Raising a lower bound a few operators at a time: 6 electrons in 5 orbitals of NiCl₂ with its Ni–Cl3 bond stretched to 3.70 Å

NiCl₂, bent to 120°, with its Ni–Cl3 bond stretched from 2.08 to 3.70 Å. Bond lengths in Å: Ni–Cl2 2.08. We keep 6 electrons in 5 localized RHF/def2-SVP orbitals, and freeze the other 56. Filled in the mean field: 1 = σ(Ni–Cl2), 2 = σ(Ni–Cl3), 3 = p(Cl3). Empty: 4 = σ*(Ni–Cl2), 5 = d(Ni).

Let a_p and b_p remove an up and a down electron from orbital p, and E_pq = a_p†a_q + b_p†b_q. Then H = Σ h_pq E_pq + ½ Σ (pq|rs) (E_pq E_rs − δ_qr E_ps) is defined by these rounded integrals, with h_pq = h_qp and (pq|rs) = (qp|rs) = (rs|pq). Any others are set to zero. That can drop small repulsion integrals. With that and the rounding, this H is only a model of the active space. Energies are in millihartree.
h11 = −1821, h22 = −1818, h33 = −1879, h44 = −1275, h55 = −1391, h12 = 4, h14 = 15, h15 = 20, h24 = 206, h25 = 88, h45 = −11
(11|11) = 576, (11|22) = 141, (11|33) = 115, (11|44) = 290, (11|55) = 364, (22|22) = 418, (22|33) = 408, (22|44) = 209, (22|55) = 197, (33|33) = 524, (33|44) = 178, (33|55) = 151, (44|44) = 275, (44|55) = 371, (55|55) = 781
(14|14) = 44, (15|15) = 28, (23|23) = 25, (24|24) = 48, (25|25) = 16, (34|34) = 4, (45|45) = 57
(11|14) = −67, (11|15) = 2, (11|24) = 34, (11|25) = 26, (11|45) = −58, (22|12) = −8, (22|14) = 17, (22|15) = −7, (22|24) = −84, (22|25) = −44, (22|45) = 15, (33|12) = −10, (33|14) = 12, (33|15) = −2, (33|24) = −98, (33|25) = −51, (33|45) = 22, (44|12) = 3, (44|14) = 12, (44|15) = −27, (44|24) = 21, (44|25) = 16, (44|45) = −45, (55|12) = 6, (55|14) = 68, (55|15) = −110, (55|24) = 46, (55|25) = 54, (55|45) = −161
(12|14) = 3, (12|24) = 6, (12|25) = 3, (14|15) = −24, (14|24) = 3, (14|25) = 5, (14|45) = −11, (15|24) = −5, (15|25) = −8, (15|45) = 33, (23|34) = −9, (23|35) = −5, (24|25) = 25, (24|45) = −14, (25|45) = −14, (34|35) = 2

E₀ is the lowest energy of this finite-basis H for 6 electrons with total spin 0. ⟨H⟩ is linear in the moments γ_pq = ⟨E_pq⟩ and Γ(pq|rs) = ⟨E_pq E_rs⟩ − δ_qr γ_ps, the spin-free one- and two-electron reduced density matrices (RDMs). As H is real, we can take the state to be real, with γ_pq = γ_qp and Γ(pq|rs) = Γ(rs|pq) = Γ(qp|sr). Minimizing ⟨H⟩ over all values of the moments that meet a chosen set of necessary conditions is a semidefinite program, and gives a lower bound (the variational 2-RDM method, or bootstrap).

Our operators are the excitations E_pq, the triplet excitations M_pq = √6 b_p†a_q, the singlet pairs S_pq = b_q a_p + b_p a_q, the triplet pairs T_pq = √6 a_q a_p, the hole pairs S† and T†, and c_p = √2 a_p and c†. The square roots only clear fractions. Averaging a state over all directions of its spin leaves γ and Γ unchanged, so we always do so, for trial states too. Then γ and Γ determine the averages of our operators' products. Normal ordering gives
⟨M_pq†M_rs⟩ = 3δ_pr γ_qs − Γ(qp|rs) − 2Γ(qs|rp)
⟨S_pq†S_rs⟩ = Γ(pr|qs) + Γ(ps|qr)
⟨T_pq†T_rs⟩ = Γ(pr|qs) − Γ(ps|qr)
For holes, add 2δ_pq w_rs + 2δ_rs w_pq − δ_ps w_rq − δ_rq w_ps to each Γ(pq|rs), where w = δ − γ.

The N-representability conditions that we impose are:
- Sum rules, two for the number of electrons and one for the total spin: Σ γ_pp = 6, Σ_r Γ(pq|rr) = 5γ_pq and Σ_r Γ(pr|rq) = −γ_pq.
- Box bounds: 0 ≤ γ_pp ≤ 2, 0 ≤ Γ(pp|qq) ≤ 4, and any other γ is within ±1 and Γ within ±2.
- ⟨A†A⟩ ≥ 0 for each single operator A above.
- The square O†O has ⟨O†O⟩ ≥ 0 for every real combination O of the operators in a chosen basis, so that their moment matrix ⟨A†B⟩ is positive semidefinite. It has a block for each type of operator, and the constant 1 counts as type E. Complete blocks give the P (S, T), Q (S†, T†) and G (E, M) conditions.

This H is small enough to diagonalize, so we do that first. To make a trial state, we take the main kets of the exact lowest state, and optimize and round their amplitudes. This trial state, which we don't normalize, gives an upper bound. In its kets, pq creates the singlet pair a_p†b_q† + a_q†b_p†, and pp creates a_p†b_p†.
ψ = 200|11 22 33⟩ + 27|11 25 33⟩ − 27|11 33 44⟩ − 21|11 33 45⟩ + 18|11 24 33⟩ − 14|11 33 55⟩ − 7|22 33 44⟩ − 4|12 33 55⟩ − 4|15 22 33⟩ + 4|22 33 45⟩ − 4|22 33 55⟩ − 3|14 25 33⟩ + 2|14 33 55⟩
Its energy is U ≈ −6928.825, and its correlation energy, counted from its first ket, is 16.8. The orbitals hold 1.99, 1.87, 2.00, 0.07 and 0.07 electrons. By the gap we mean U minus the lower bound, and by a gain or loss a rise or fall of the lower bound. We also solve with complete blocks beforehand, and use that bound and E₀ to judge our progress and decide when to stop.

We start with these operators in the basis:
Complete blocks: S, T
The bound is then −7839.

At each step we look for single operators or small groups that would rule out the current minimizer, and shortlist them, mainly by cheap estimates that use ψ. We try each candidate by solving again, and keep the one that raises the bound most per operator. Those that we show or work through are picked afterwards: the winner, and a sample that favours large gains and violations. Choices are made before rounding, and ties or very near ties are broken arbitrarily. Gains, losses and computed bounds follow from the rounded gaps, so a very small gain or loss shows as zero. Moments, matrix entries, weights and other diagnostics are each rounded from unrounded values, so they can disagree in the last digits, or show as zero when small. Numbers are computed in floating point unless they are called proved. Proved bounds are rounded outwards, and the windows between them come from the printed numbers, as do percentages. By the minimizer we mean the optimal moments, taken near their analytic centre if they aren't unique.

The dual solution is a certificate: it writes ⟨H⟩ as the bound plus nonnegative terms, such as weighted squares. A term's slack is its value in ψ, so the slacks add up to the gap and show where the bound, or ψ, falls short. In a tight certificate, an operator's square can therefore have a large weight only if the operator nearly annihilates ψ. A certificate's split into squares isn't unique, so squares that we quote in different places can come from different splits.

Step 1. The gap is 910. We try 22 candidates, and show 11.
Slack in each block or other part of the certificate, leaving out any that rounds to zero: box bounds 65, single operators 15, S 340, T 490.
Terms with most slack, taking at most one from each block: the square of T23 + 0.51 T34 + 0.35 T35 − 0.03 T13 with weight 77 has 381; the square of S12 + 0.93 S14 + 0.78 S15 + 0.29 S24 + … with weight 61 has 163.
(a) The minimizer has Γ(12|12) = 0.76 (0.00 in ψ; coefficient 0 in ⟨H⟩), γ11 = 1.37 (1.99 in ψ), Γ(12|21) = −1.12 (−1.86 in ψ; coefficient 0 in ⟨H⟩), γ22 = 1.42 and Γ(11|22) = 2.59. For O = M12 + M21,
⟨O†O⟩ = [3γ22 − 2Γ(11|22) − Γ(12|21)] + [3γ11 − 2Γ(11|22) − Γ(12|21)] − 6Γ(12|12) = 0.20 + 0.05 − 4.56 = −4.31, against 0.39 in ψ.
Adding M12 and M21 gains 6. The new minimizer satisfies this square mainly by moving Γ(12|12) from 0.76 to 0.
(b) The minimizer has Γ(22|33) = 0.85 (3.74 in ψ) and γ24 = −0.48 (0.11 in ψ; coefficient 412 in ⟨H⟩, counting every term with this moment). For A = T23†, B = T34† and C = T35†,
⟨A†A⟩ = 6 − 3γ22 − 3γ33 + Γ(22|33) − Γ(23|32) = 0
⟨A†B⟩ = 3γ24 + Γ(23|34) − Γ(24|33) = −2.93, ⟨B†B⟩ = 6 − 3γ33 − 3γ44 + Γ(33|44) − Γ(34|43) = 0.89
⟨A†C⟩ = 3γ25 + Γ(23|35) − Γ(25|33) = −2.50, ⟨B†C⟩ = −3γ45 + Γ(33|45) − Γ(34|53) = 0.93, ⟨C†C⟩ = 6 − 3γ33 − 3γ55 + Γ(33|55) − Γ(35|53) = 2.10
So O = A + 0.7B + 0.4C has ⟨O†O⟩ = −4.8, against 0 in ψ.
Adding T23†, T34† and T35† gains 407.
Gains from other candidates: E11 and E24 → 30; M12, M24 and M42 → 45; M14, M21 and M41 → 123; M21 and M41 → 108; M22 and M24 → 13; S11† and S14† → 111; S22† and S24† → 82; T23† and T34† → 218; T24† and T25† → 35.
We keep T23†, T34† and T35†. Since T23† puts an electron into the nearly full p(Cl3), it nearly annihilates ψ, and its square averages to about 0 there. The new certificate has T23† in the square of T23† + 0.36 T34† + 0.23 T35†, with weight 170, and its cross terms with T23† supply −121 of the coefficient −196 of Γ(24|33) in ⟨H⟩.

If a square averages to −v at the minimizer, forcing it up to zero should raise the bound by about kv²/2, where k is its stiffness. A new operator often gains more than that, since it allows other squares too. One extra solve gives the stiffness of every square: 1/k = gᵀ(∇²Φ)⁻¹g, where g is the gradient of that average with respect to the independent moments, and Φ = −μ Σ log det is the interior-point solver's barrier, summed over the blocks and scalar inequalities, at the central path's point with μ = gap/200. These estimates can be a poor guide, so we leave them out of a step's table, or its set of worked examples, if that has an estimate far above the gap.

Step 2. The gap is 503. We try 22 candidates, and show 8.
Slack by part: single operators 9, S 449, T 45.
Terms with most slack: the square of S33 + 0.24 S22 − 0.19 S24 − 0.13 S12 + … with weight 40 has 168.
(a) The minimizer has Γ(11|14) = 0.74 (−0.01 in ψ; coefficient −134 in ⟨H⟩), Γ(11|44) = 2.18 (0.14 in ψ), γ14 = −0.57 (−0.01 in ψ; coefficient 30 in ⟨H⟩), γ11 = 1.61, γ44 = 1.29, Γ(11|11) = 1.22 and Γ(14|41) = −1.28. For O = M11 + M14,
⟨O†O⟩ = [3γ11 − 3Γ(11|11)] + [3γ44 − 2Γ(11|44) − Γ(14|41)] + 2[3γ14 − 3Γ(11|14)] = 1.17 + 0.79 − 7.86 = −5.90, against 0.01 in ψ.
Adding M11 and M14 would give the enlarged matrix the lowest eigenvalue −2.9, whose eigenvector's square has stiffness 28, which suggests a gain of 118. They gain 64.
(b) The minimizer has Γ(22|33) = 0.75 (3.74 in ψ) and γ12 = −0.43 (0.01 in ψ; coefficient 8 in ⟨H⟩). For A = T23† and B = T13†,
⟨A†A⟩ = 6 − 3γ22 − 3γ33 + Γ(22|33) − Γ(23|32) = 0.11
⟨A†B⟩ = −3γ12 + Γ(12|33) − Γ(13|32) = 2.04, ⟨B†B⟩ = 6 − 3γ11 − 3γ33 + Γ(11|33) − Γ(13|31) = 0.42
So O = A − 0.9B has ⟨O†O⟩ = −3.2, against 0 in ψ.
Adding T13† would give eigenvalue −2.4 and stiffness 9.1, so we expect 26. It gains 16.
(c) For O = S11† − S14†,
⟨O†O⟩ = [4 − 4γ11 + 2Γ(11|11)] + [2 − γ11 − γ44 + Γ(11|44) + Γ(14|41)] − 2[2Γ(11|14) − 2γ14] = 0.00 + 0.00 − 5.24 = −5.24, against 0.01 in ψ.
Adding S11† and S14† would give eigenvalue −2.6 and stiffness 86, so we expect 291. They gain 101.
Gains from other candidates: E14, E24 and E41 → 44; M12 and M44 → 37; S11†, S14† and S44† → 116; S11† and S24† → 23; S12† and S14† → 32.
We keep S11† and S14†. Since S11† puts an electron into the nearly full σ(Ni–Cl2), it nearly annihilates ψ, and its square averages to only 0.0088 there. The new certificate has S11† in the square of S11† − 0.31 S14†, with weight 89, and its cross terms with S11† supply −111 of the coefficient −134 of Γ(11|14) in ⟨H⟩.

Step 3. The gap is 402. We try 22 candidates, and show 11.
(a) The minimizer has Γ(22|44) = 1.12 (0.02 in ψ), Γ(22|24) = 0.46 (0.16 in ψ; coefficient −168 in ⟨H⟩), γ24 = −0.17 (0.11 in ψ; coefficient 412 in ⟨H⟩), γ22 = 1.77, γ44 = 0.79, Γ(22|22) = 1.53 and Γ(24|42) = −0.56. For O = M22 + M24,
⟨O†O⟩ = [3γ22 − 3Γ(22|22)] + [3γ44 − 2Γ(22|44) − Γ(24|42)] + 2[3γ24 − 3Γ(22|24)] = 0.72 + 0.69 − 3.78 = −2.37, against 0.02 in ψ.
Adding M22 and M24 would give eigenvalue −1.2 and stiffness 22, so we expect 16. They gain 12.
(b) The minimizer has Γ(12|12) = 0.85 (0.00 in ψ; coefficient 0 in ⟨H⟩) and Γ(11|11) = 1.41 (1.99 in ψ). For A = S11† and B = S22†,
⟨A†A⟩ = 4 − 4γ11 + 2Γ(11|11) = 0
⟨A†B⟩ = 2Γ(12|12) = 1.69, ⟨B†B⟩ = 4 − 4γ22 + 2Γ(22|22) = 0
So O = A − B has ⟨O†O⟩ = −3.4, against 0.16 in ψ.
Adding S22† would give eigenvalue −2.0 and stiffness 8.0, so we expect 16. It gains 14.
(c) The minimizer has Γ(11|24) = −0.62 (0.23 in ψ; coefficient 68 in ⟨H⟩) and γ44 = 0.79 (0.07 in ψ). For A = S14† and B = S12†,
⟨A†A⟩ = 2 − γ11 − γ44 + Γ(11|44) + Γ(14|41) = 0
⟨A†B⟩ = −γ24 + Γ(11|24) + Γ(12|41) = −0.80, ⟨B†B⟩ = 2 − γ11 − γ22 + Γ(11|22) + Γ(12|21) = 0.45
So O = A + 0.8B has ⟨O†O⟩ = −1.0, against less than 0.01 in ψ.
Adding S12† would give eigenvalue −0.89 and stiffness 40, so we expect 16. It gains 34.
Gains from other candidates: E13 and E23 → 6; M11 and M25 → 24; M12 and M21 → 5; M12 and M22 → 6; S24† → 17; S44† → 15; T13† → 16; T14†, T15† and T25† → 20.
We keep S12†, which puts a singlet pair into σ(Ni–Cl2) and σ(Ni–Cl3).

Step 4. The gap is 368. We try 22 candidates, and show 10.
Terms with most slack: the square of S33 + 0.91 S22 + 0.84 S15 + 0.74 S12 + … with weight 9.4 has 73; the square of M53 with weight 12 has 69; the square of T13 − 0.97 T23 − 0.23 T35 − 0.04 T34 with weight 4.6 has 50.
The off-diagonal moments that lower the minimizer's energy most, relative to ψ, are γ24 = −0.46 (0.11 in ψ; coefficient 412 in ⟨H⟩), Γ(11|45) = 1.08 (0.12 in ψ; coefficient −116 in ⟨H⟩) and Γ(24|55) = −0.88 (−0.03 in ψ; coefficient 92 in ⟨H⟩).
The minimizer has γ15 = 0.57 (−0.03 in ψ; coefficient 40 in ⟨H⟩) and γ55 = 1.14 (0.07 in ψ). For A = T13† and B = T35†,
⟨A†A⟩ = 6 − 3γ11 − 3γ33 + Γ(11|33) − Γ(13|31) = 0.54
⟨A†B⟩ = 3γ15 + Γ(13|35) − Γ(15|33) = 1.95, ⟨B†B⟩ = 6 − 3γ33 − 3γ55 + Γ(33|55) − Γ(35|53) = 0.65
So O = A − B has ⟨O†O⟩ = −2.7, against 0 in ψ.
Adding T13† would give eigenvalue −1.8 and stiffness 6.6, so we expect 11. It gains 11.
Other candidates:
add | lowest eigenvector of the enlarged matrix | eigenvalue −v | eigenvector's square in ψ | k | kv²/2 | gain
M11, M25 | 0.9 M25 − 0.5 M11 | −0.93 | 0.069 | 51 | 22 | 17
M12, M22, M52 | 0.6 M12 + 0.6 M52 + 0.5 M22 | −3.6 | 1.4 | 1.8 | 12 | 3
M12, M25, M52 | 0.6 M12 + 0.6 M52 − 0.5 M25 | −3.1 | 1.6 | 2.6 | 12 | 7
M22, M25 | 0.8 M25 + 0.6 M22 | −1.3 | 0.01 | 14 | 12 | 9
M25, M52 | 0.8 M25 − 0.5 M52 | −0.91 | 1.3 | 23 | 10 | 7
S15† | 0.7 S15† + 0.6 S11† + 0.3 S12† − 0.09 S14† | −1.9 | <0.01 | 17 | 31 | 55
S22† | 0.7 S22† − 0.6 S11† + 0.3 S14† − 0.2 S12† | −1.3 | 0.08 | 7.9 | 7 | 11
S25† | 0.7 S14† + 0.6 S25† + 0.3 S11† + 0.1 S12† | −0.26 | 0.046 | 32 | 1 | 3
S55† | 0.8 S55† + 0.4 S12† − 0.3 S14† + 0.2 S11† | −0.51 | 2.7 | 20 | 3 | 2
We keep S15†, which puts a singlet pair into σ(Ni–Cl2) and d(Ni).

Step 5. The gap is 313. We try 22 candidates, and show 9.
The minimizer has Γ(22|55) = 2.24 (0.04 in ψ), γ25 = −0.37 (0.21 in ψ; coefficient 176 in ⟨H⟩), Γ(22|25) = 0.53 (0.24 in ψ; coefficient −88 in ⟨H⟩), γ22 = 1.54, γ55 = 1.17, Γ(22|22) = 1.09 and Γ(25|52) = −0.97. For O = M25 + 0.8 M22,
⟨O†O⟩ = [3γ55 − 2Γ(22|55) − Γ(25|52)] + 0.64[3γ22 − 3Γ(22|22)] + 1.6[3γ25 − 3Γ(22|25)] = 0.00 + 0.86 − 4.32 = −3.46, against 0.02 in ψ.
Adding M22 and M25 would give eigenvalue −2.1 and stiffness 7.5, so we expect 17. They gain 9.
Other candidates:
add | eigenvector | −v | in ψ | k | kv²/2 | gain
E22, E24, E55 | 0.7 E55 + 0.6 E24 − 0.4 E22 | −1.0 | 0.58 | 87 | 44 | 22
M22, M25, M45 | 0.8 M25 + 0.5 M22 − 0.4 M45 | −2.7 | 0.01 | 10 | 36 | 34
S22†, S24† | 0.7 S22† − 0.7 S24† + 0.1 S14† + 0.1 S15† + … | −1.8 | 0.03 | 77 | 125 | 90
S22†, S44† | 0.8 S22† + 0.5 S44† + 0.2 S15† + 0.1 S14† + … | −1.3 | 0.79 | 59 | 50 | 50
S25† | 0.5 S25† + 0.5 S15† + 0.4 S14† + 0.4 S12† + … | −0.25 | 0.024 | 30 | 1 | 2
S33† | 0.7 S33† + 0.6 S11† − 0.3 S15† − 0.2 S14† + … | −0.090 | 0.0044 | 16 | <1 | 0
S44† | 0.8 S11† + 0.5 S44† − 0.2 S12† − 0.1 S15† + … | −0.54 | 0.81 | 45 | 7 | 7
T13† | 0.6 T13† − 0.6 T23† − 0.4 T35† − 0.4 T34† | −2.0 | 0 | 14 | 28 | 20
We keep S22† and S24†. The new certificate has S22† in the square of S22† − 0.55 S24† + 0.05 S14† + 0.04 S15† + …, with weight 76, and its cross terms with S22† supply all of the coefficient −168 of Γ(22|24) in ⟨H⟩.

Step 6. The gap is 222.8. We try 23 candidates, and show 11.
Terms with most slack: the square of S23 − 0.94 S34 − 0.09 S13 − 0.07 S35 with weight 44 has 74; the square of T13 − 0.69 T23 − 0.68 T35 − 0.07 T34 with weight 2.9 has 23.
(a) The minimizer has Γ(22|25) = 0.75 (0.24 in ψ; coefficient −88 in ⟨H⟩), Γ(22|22) = 1.11 (1.82 in ψ), γ25 = −0.11 (0.21 in ψ; coefficient 176 in ⟨H⟩), γ22 = 1.55, γ55 = 1.08, Γ(22|55) = 1.86 and Γ(25|52) = −0.50. For O = S22† − 0.8 S25†,
⟨O†O⟩ = [4 − 4γ22 + 2Γ(22|22)] + 0.64[2 − γ22 − γ55 + Γ(22|55) + Γ(25|52)] − 1.6[2Γ(22|25) − 2γ25] = 0.02 + 0.47 − 2.75 = −2.26, against 0.14 in ψ.
Adding S25† would give eigenvalue −1.5 and stiffness 31, so we expect 35. It gains 37.9.
(b) For O = M25 + 0.8 M22,
⟨O†O⟩ = [3γ55 − 2Γ(22|55) − Γ(25|52)] + 0.64[3γ22 − 3Γ(22|22)] + 1.6[3γ25 − 3Γ(22|25)] = 0.02 + 0.84 − 4.13 = −3.27, against 0.02 in ψ.
Adding M22 and M25 would give eigenvalue −2.0 and stiffness 14, so we expect 28. They gain 15.6.
(c) The minimizer has Γ(23|23) = −0.79 (0.00 in ψ; coefficient 25 in ⟨H⟩), Γ(33|33) = 0.63 (2.00 in ψ) and γ33 = 1.31. For O = S22† + S33†,
⟨O†O⟩ = [4 − 4γ22 + 2Γ(22|22)] + [4 − 4γ33 + 2Γ(33|33)] + 4Γ(23|23) = 0.02 + 0.02 − 3.16 = −3.12, against 0.16 in ψ.
Adding S33† would give eigenvalue −1.7 and stiffness 25, so we expect 36. It gains 14.4.
Gains from other candidates: E11, E33 and E54 → 10.4; E15 and E24 → 6.1; M25 and M45 → 2.3; M34 and M35 → 10.2; S44† → 11.7; S45† → 30.4; S55† → 33.6; T13† → 13.8.
We keep S25†, which puts a singlet pair into σ(Ni–Cl3) and d(Ni). The new certificate has S25† in the square of S22† − 0.76 S24† − 0.32 S25† − 0.22 S11† + …, with weight 42, and its cross terms with S25† supply −53 of the coefficient −88 of Γ(22|25) in ⟨H⟩.

Step 7. The gap is 184.9. We try 22 candidates, and show 7.
Slack by part: S 145, S† 9, T 31.
Off the diagonal, the energy is lowered most by γ24 = −0.18 (0.11 in ψ; coefficient 412 in ⟨H⟩), Γ(11|45) = 0.94 (0.12 in ψ; coefficient −116 in ⟨H⟩) and γ25 = −0.18 (0.21 in ψ; coefficient 176 in ⟨H⟩).
add | eigenvector | −v | in ψ | k | kv²/2 | gain
E13, E23, E53 | 0.7 E13 + 0.6 E23 − 0.4 E53 | −1.3 | 0.47 | 32 | 27 | 16.4
E15, E24 | 0.8 E24 − 0.6 E15 | −0.59 | 0.066 | 40 | 7.0 | 5.5
E23, E32 | 0.7 E23 + 0.7 E32 | −0.40 | 0.069 | 96 | 7.7 | 4.9
M32, M34 | 0.9 M34 + 0.5 M32 | −0.88 | 0 | 29 | 11 | 7.1
S33† | 0.7 S33† + 0.7 S22† − 0.2 S25† − 0.1 S24† + … | −2.0 | 0.04 | 44 | 88 | 25.6
S55† | 0.7 S15† − 0.6 S55† + 0.2 S12† − 0.1 S11† + … | −0.89 | 1.4 | 21 | 8.3 | 11.2
T13† | 0.7 T13† − 0.7 T23† − 0.1 T35† − 0.07 T34† | −2.3 | 0 | 15 | 40 | 20.2
We keep S33†, which puts a singlet pair into p(Cl3). The new certificate has S33† in the square of S33† − 0.06 S24† + 0.06 S22† − 0.03 S25† + …, with weight 99, and its cross terms with S33† supply 23 of the coefficient 25 of Γ(23|23) in ⟨H⟩.

Step 8. The gap is 159.3. We try 22 candidates.
As a check, we then solve for each operator not yet in block S†, with these gains: S13† → 0.0; S23† → 0.0; S34† → 0.0; S35† → 0.0; S44† → 11.9; S45† → 11.1; S55† → 12.5.
And for each not yet in block T†: T12† → 0.0; T13† → 18.7; T14† → 0.0; T15† → 0.0; T24† → 0.0; T25† → 0.0; T45† → 0.0.
The best of these is also the best of our candidates. We keep T13†, which puts a triplet pair into σ(Ni–Cl2) and p(Cl3).

Step 9. The gap is 140.6. We try 22 candidates, and show 8.
add | eigenvector | −v | in ψ | k | kv²/2 | gain
E14, E15 | 0.8 E14 + 0.6 E15 | −0.43 | 0.002 | 44 | 4.1 | 3.4
E15, E24, E33 | 0.8 E15 + 0.5 E33 − 0.4 E24 | −0.92 | 0.80 | 27 | 11 | 10.6
E15, E33, E55 | 0.7 E15 + 0.6 E33 − 0.4 E55 | −1.2 | 1.4 | 21 | 15 | 7.6
M13, M53 | 0.7 M13 − 0.7 M53 | −1.9 | 2.8 | 3.8 | 6.9 | 2.7
M14, M25 | 0.7 M25 + 0.7 M14 | −0.45 | 0.052 | 40 | 4.1 | 4.1
S45† | 0.6 S14† − 0.6 S45† + 0.3 S11† − 0.3 S22† + … | −0.61 | 0.43 | 96 | 18 | 18.9
S55† | 0.7 S55† − 0.7 S15† + 0.2 S25† − 0.2 S12† + … | −1.5 | 1.5 | 22 | 25 | 18.4
T15†, T25† | 0.7 T15† + 0.7 T25† | −1.2 | 0.11 | 19 | 14 | 11.1
We keep S45†, which puts a singlet pair into σ*(Ni–Cl2) and d(Ni). To see why S22† and S45† go together, note that S22†|11 33 45⟩ = 2 S45†|11 22 33⟩. These kets have amplitudes −21 and 200 in ψ, so they cancel in S22† + 0.21 S45†. Its square averages to 0.089 in ψ, against 0.16 for S22† alone. The new certificate has S45† in the square of S14† − 0.76 S15† − 0.69 S22† − 0.32 S45† + …, with weight 35, and its cross terms with S45† supply 23 of the coefficient 40 of γ15 in ⟨H⟩.

Step 10. The gap is 121.7. We try 22 candidates, and show 10.
Slack by part: single operators 1, S 102, S† 10, T 9.
Terms with most slack: the square of S23 − 0.73 S34 − 0.35 S35 − 0.08 S13 with weight 44 has 73.
(a) The minimizer has γ55 = 0.93 (0.07 in ψ). For A = S55†, B = S15†, C = S25† and D = S45†,
⟨A†A⟩ = 4 − 4γ55 + 2Γ(55|55) = 0.68
⟨A†B⟩ = −2γ15 + 2Γ(15|55) = 0.40, ⟨B†B⟩ = 2 − γ11 − γ55 + Γ(11|55) + Γ(15|51) = 0.10
⟨A†C⟩ = −2γ25 + 2Γ(25|55) = −0.71, ⟨B†C⟩ = −γ12 + Γ(12|55) + Γ(15|52) = −0.11, ⟨C†C⟩ = 2 − γ22 − γ55 + Γ(22|55) + Γ(25|52) = 0.96
⟨A†D⟩ = −2γ45 + 2Γ(45|55) = −0.25, ⟨B†D⟩ = −γ14 + Γ(14|55) + Γ(15|54) = −0.02, ⟨C†D⟩ = −γ24 + Γ(24|55) + Γ(25|54) = −0.48, ⟨D†D⟩ = 2 − γ44 − γ55 + Γ(44|55) + Γ(45|54) = 0.93
So O = A − 0.9B + 0.7C + 0.5D has ⟨O†O⟩ = −0.68, against 3.3 in ψ.
Adding S55† would give eigenvalue −0.37 and stiffness 39, so we expect 2.7. It gains 5.1.
(b) The minimizer has Γ(22|33) = 1.85 (3.74 in ψ) and Γ(23|34) = 0.67 (−0.11 in ψ; coefficient −18 in ⟨H⟩). For A = S23† and B = S34†,
⟨A†A⟩ = 2 − γ22 − γ33 + Γ(22|33) + Γ(23|32) = 0
⟨A†B⟩ = −γ24 + Γ(23|34) + Γ(24|33) = 1.00, ⟨B†B⟩ = 2 − γ33 − γ44 + Γ(33|44) + Γ(34|43) = 0.71
So O = A − 0.7B has ⟨O†O⟩ = −1.1, against 0 in ψ.
Adding S23† and S34† would give eigenvalue −0.71 and stiffness 220, so we expect 55. They gain 53.4, though neither helps alone.
Gains from other candidates: E14, E24 and E55 → 7.9; M24 and M33 → 1.3; M32 and M34 → 2.6; M32, M34 and M35 → 5.7; S23†, S34† and S35† → 73.3; S23† and S35† → 21.6; S44† → 11.2; T15† and T25† → 7.5.
We keep S23† and S34†.

Step 11. The gap is 68.3. We try 22 candidates, and show 8.
Slack by part: single operators 9, S 34, S† 15, T 10.
add | eigenvector | −v | in ψ | k | kv²/2 | gain
E14, E24 | 0.7 E14 + 0.7 E24 | −0.51 | 0.049 | 49 | 6.4 | 4.7
E14, E25 | 0.8 E14 + 0.6 E25 | −0.59 | 0.046 | 97 | 17 | 5.9
E14, E25, E41 | 0.8 E14 + 0.6 E25 + 0.2 E41 | −0.68 | 0.094 | 91 | 21 | 7.6
M23, M53 | 0.8 M53 + 0.6 M23 | −1.1 | 3.2 | 12 | 7.3 | 4.3
S35† | 0.9 S23† − 0.4 S35† − 0.3 S34† | −0.31 | 0 | 240 | 12 | 19.9
S44† | 0.6 S22† + 0.6 S11† + 0.4 S44† + 0.2 S45† + … | −0.51 | 0.32 | 110 | 14 | 18.4
S55† | 0.7 S55† + 0.6 S25† − 0.3 S15† + 0.2 S45† + … | −0.77 | 1.3 | 23 | 6.8 | 8.0
T15†, T25† | 0.7 T15† + 0.7 T25† | −1.1 | 0.11 | 20 | 12 | 10.2
We keep S35†, which puts a singlet pair into p(Cl3) and d(Ni).

Step 12. The gap is 48.4. We try 22 candidates, and show 10.
Terms with most slack: the square of S44 − 0.32 S45 + 0.31 S22 + 0.3 S55 + … with weight 40 has 14; the square of S14† − 0.57 S22† − 0.47 S45† − 0.32 S15† + … with weight 37 has 10.
(a) The minimizer has γ55 = 0.83 (0.07 in ψ) and Γ(14|52) = −0.63 (0.01 in ψ; coefficient 10 in ⟨H⟩). For A = T15† and B = T24†,
⟨A†A⟩ = 6 − 3γ11 − 3γ55 + Γ(11|55) − Γ(15|51) = 0
⟨A†B⟩ = Γ(12|54) − Γ(14|52) = 1.25, ⟨B†B⟩ = 6 − 3γ22 − 3γ44 + Γ(22|44) − Γ(24|42) = 0.16
So O = A − 0.9B has ⟨O†O⟩ = −2.1, against 0.18 in ψ.
Adding T15† and T24† would give eigenvalue −1.2 and stiffness 36, so we expect 26. They gain 6.8, though neither helps alone.
(b) The minimizer has Γ(14|14) = −0.45 (−0.06 in ψ; coefficient 44 in ⟨H⟩), Γ(24|24) = −0.55 (−0.24 in ψ; coefficient 48 in ⟨H⟩), Γ(11|11) = 1.81 (1.99 in ψ), γ11 = 1.90, γ22 = 1.76, γ44 = 0.42, Γ(12|12) = −0.01, Γ(22|22) = 1.65 and Γ(44|44) = 0.31. For O = S11† + 0.8 S22† + 0.5 S44†,
⟨O†O⟩ = [4 − 4γ11 + 2Γ(11|11)] + 0.64[4 − 4γ22 + 2Γ(22|22)] + 0.25[4 − 4γ44 + 2Γ(44|44)] + 3.2Γ(12|12) + 2Γ(14|14) + 1.6Γ(24|24) = 0.02 + 0.17 + 0.74 − 0.03 − 0.90 − 0.88 = −0.88, against 0.55 in ψ.
Adding S44† would give eigenvalue −0.58 and stiffness 100, so we expect 17. It gains 18.4.
(c) The minimizer has γ55 = 0.83 (0.07 in ψ) and Γ(15|52) = 0.69 (−0.02 in ψ; coefficient −16 in ⟨H⟩). For A = S15†, B = S25† and C = S55†,
⟨A†A⟩ = 2 − γ11 − γ55 + Γ(11|55) + Γ(15|51) = 0.00
⟨A†B⟩ = −γ12 + Γ(12|55) + Γ(15|52) = −0.01, ⟨B†B⟩ = 2 − γ22 − γ55 + Γ(22|55) + Γ(25|52) = 0.13
⟨A†C⟩ = −2γ15 + 2Γ(15|55) = 0.52, ⟨B†C⟩ = −2γ25 + 2Γ(25|55) = −0.67, ⟨C†C⟩ = 4 − 4γ55 + 2Γ(55|55) = 0.86
So O = A − B − 0.9C has ⟨O†O⟩ = −1.3, against 2.3 in ψ.
Adding S55† would give eigenvalue −0.59 and stiffness 33, so we expect 5.7. It gains 8.3.
Gains from other candidates: E14 and E24 → 5.6; E14, E25 and E41 → 8.4; M12 and M44 → 5.8; M15, M25 and M55 → 4.1; S13† → 2.7; T14† and T15† → 13.7; T14† and T24† → 6.5.
We keep S44†, which puts a singlet pair into σ*(Ni–Cl2). Note that S22†|11 33 44⟩ = S44†|11 22 33⟩. These kets have amplitudes −27 and 200 in ψ, so they cancel in S22† + 0.14 S44†. Its square averages to 0.10 in ψ, against 0.16 for S22† alone. The new certificate has S44† in the square of S22† + 0.88 S11† − 0.45 S14† + 0.28 S44† + …, with weight 36, and its cross terms with S44† supply 35 of the coefficient 44 of Γ(14|14) in ⟨H⟩.

In tables, O combines the new operators, and perhaps some already in the basis, so that its square has a negative average at the minimizer.

Steps 13 to 15, showing only what we keep:
step | gap | add | O | ⟨O†O⟩ | in ψ | gain
13 | 30.0 | T14†, T15† | T14† − T15† | −2.1 | <0.01 | 14.4
14 | 15.55 | S55† | S15† − 0.9 S25† − 0.4 S55† | −0.46 | 0.36 | 5.69
15 | 9.86 | T12†, T45† | T12† + 0.1 T45† | −0.041 | 0.043 | 1.91

Step 16. The gap is 7.95. We try 22 candidates, and show 4.
Gains from some candidates: E15, E22, E24 and E42 → 1.28; E15, E24 and E42 → 0.45; S13† → 0.17; T25† → 0.10.
A larger group can help where its members can't. So when progress is slow, we may also add many of a block's operators at once, and repeatedly drop those that the certificate needs least. Of the groups along the way that are small enough for one step (never over 14) and keep over 15% of the gain that the pruning starts with, we take the one that gains most per operator. Blocks that are hardly violated or lack fewer than four operators are left out. A dash means that the operators added gain too little to be worth pruning, or that pruning left no such group.
block | lowest eigenvalue if complete | missing operators | gain from all | group left by pruning | its gain | per operator
E | −0.20 | 26 | 6.94 | 1, E14, E15, E24, E41, E42, E52, E55 | 5.44 | 0.68
M | −0.084 | 25 | 0.63 | – | – | –
We keep the constant, E14, E15, E24, E41, E42, E52 and E55.

With 30 operators added, the bound is −6931.337 and the gap is 2.512. We stop here to keep the program small.

To judge what completing one block would gain, we can add up kv²/2 over the negative eigenvectors that it would have at the last minimizer:
block | lowest eigenvalue | Σ kv²/2 | gain
E | −0.030 | 0.71 | 1.504
M | −0.10 | 0.70 | 0.930
S† | −0.049 | 0.23 | 0.376
T† | −0.016 | 0.032 | 0.275
Completing every block, which gives all of P, Q and G, would leave a gap of 0.480. Adding the T1 and T2 conditions as well, ⟨O†O + OO†⟩ ≥ 0 for every cubic O, would leave 0.276.

The sum-of-squares certificate for the conditions that we chose, rounded to rational numbers and verified in exact arithmetic, proves E₀ ≥ −6931.337. These are some of its main squares:
weight | operator | slack
124 | S55 − 0.64 S45 − 0.33 S15 + 0.14 S14 + … | 0.08
93 | S22† − 0.56 S24† − 0.32 S25† + 0.1 S45† + … | 0.02
50 | S45 − 0.25 S44 − 0.21 S24 − 0.2 S14 + … | 0.26
17 | S24† + 0.79 S25† + 0.22 S45† + 0.17 S14† + … | 0.12
15 | S44 − 0.39 S25 + 0.19 S22 − 0.19 S14 + … | 0.15
9.2 | T15 − 0.92 T14 + 0.47 T25 − 0.26 T24 + … | 0.14
The operator S15 − S14 takes an electron from the combination of orbitals φ5 − φ4 (where φ_p is orbital p), which holds only 0.011 electrons. So its square averages to only 0.014 in ψ, against 0.065 for S15 alone.

With the trial state, we have proved −6931.337 ≤ E₀ ≤ −6928.825, a window of 2.512, or 15% of ψ's correlation energy. Our earlier diagonalization gave E₀ ≈ −6929.101, so the lower bound is off by 2.236 and the upper by 0.276.